Stability against breakup of charges (+3, +3, −2, −2, −2) of masses (1, 1, 1, 1, 1)

Five point charges move in continuous three-dimensional space, with H = Σ pᵢ²/2mᵢ + Σᵢ<ⱼ qᵢqⱼ/rᵢⱼ and ħ = 1. Particles 1 to 5 have charges +3, +3, −2, −2, −2 and masses 1, 1, 1, 1, 1. E is the bottom of the spectrum, at zero total momentum. No exclusion principle is imposed, as if identical particles were bosons or all had different internal states. Labels such as 13 name groups of particles. Is there a bound state, and by how much?

All bounds are rounded outwards (lower ones down, upper ones up). Percentages come from the printed numbers and, except the first trial function's, are rounded down.

By the HVZ theorem the continuum starts at the lowest breakup into two fragments. A trial energy proves binding only against lower bounds on those. A fragment with no attraction counts as 0, and a pair with attraction −g/r and ν = 1/mᵢ + 1/mⱼ has −g²/(2ν). Triples are bounded below by a verified local energy (Barta) or by their pairs, and quadruples by a splitting into triples. Upper bounds come from Gaussians or from their own breakups. Rounded outwards:
13, 14, 15, 23, 24, 25: g = 6, ν = 2, energy −9
123, 124, 125: [−9.0121, −9.0000], not shown to be below its pair 13
134, 135, 145, 234, 235, 245: [−11.7818, −11.7576], at least 30% below its pair 13
1234, 1235, 1245: [−19.9013, −18.0000]
1345, 2345: [−13.5194, −11.7576]

The breakups, up to symmetry, are:
fragments | their charges | energy
134 + 25 | −1, +1 | [−20.7818, −20.7576]
1234 + 5 | +2, −2 | [−19.9013, −18.0000]
1345 + 2 | −3, +3 | [−13.5194, −11.7576]
123 + 45 | +4, −4 | [−9.0121, −9.0000]
345 + 12 | −6, +6 | 0
The lowest is 134 + 25. If the lowest breakup has oppositely charged fragments, their 1/r tail binds them. Here every breakup is of that type. So the system is bound whatever a trial function gives.

A first trial function is exp(−Σ aᵢⱼrᵢⱼ²), with a₁₃ = a₁₄ = a₁₅ = a₂₃ = a₂₄ = a₂₅ = 0.87 and the rest zero. Its kinetic energy is (3/2)Σaν ≈ (3/2)(6 × 0.87 × 2) ≈ 15.66. Each ⟨1/r⟩ is √(8/(πΩ)), where Ω is the pair's resistance in a network of conductances aᵢⱼ: Ω₁₂ = 0.7663, Ω₁₃ = Ω₁₄ = Ω₁₅ = Ω₂₃ = Ω₂₄ = Ω₂₅ = 0.7663, Ω₃₄ = Ω₃₅ = Ω₄₅ = 1.149. The potential energy is 9 × 1.823 − 36 × 1.823 + 12 × 1.489 ≈ −31.35. The total, about −15.69, is 25% short of −20.7818.

Sums of such Gaussians, symmetrized and with every aᵢⱼ locally optimized as a random search adds terms, under a growing cap on their widths, give in ball arithmetic the upper bounds U. Margins are relative, and rounded down.
Gaussians | U | margin below −20.7818 | below −20.7576 (no proof) | seconds
1 | −21.14 | 1.72% | 1.84% | 0.03
4 | −23.12 | 11.2% | 11.3% | 0.1
12 | −23.62 | 13.6% | 13.7% | 1
35 | −23.7099 | 14.0% | 14.2% | 3.0
100 | −23.7232 | 14.1% | 14.2% | 12
300 | −23.7245 | 14.1% | 14.2% | 75

U first passes −20.7818 with one Gaussian. The system is bound, by at least 2.94. A separate splitting of H into triples gives E ≥ −31.138, so the binding energy is at most 10.4.

In the last trial state (⟨1/r⟩ is rounded so as to raise the energy, and ⟨r⟩ is uncertified):
pairs | qᵢqⱼ | ⟨1/r⟩ | ⟨r⟩ | ⟨r⟩ of the pair alone
12 | +9 | 1.4490 | 0.858 | –
13, 14, 15, 23, 24, 25 | −6 | 2.1784 | 0.705 | 0.500
34, 35, 45 | +4 | 1.4945 | 0.867 | –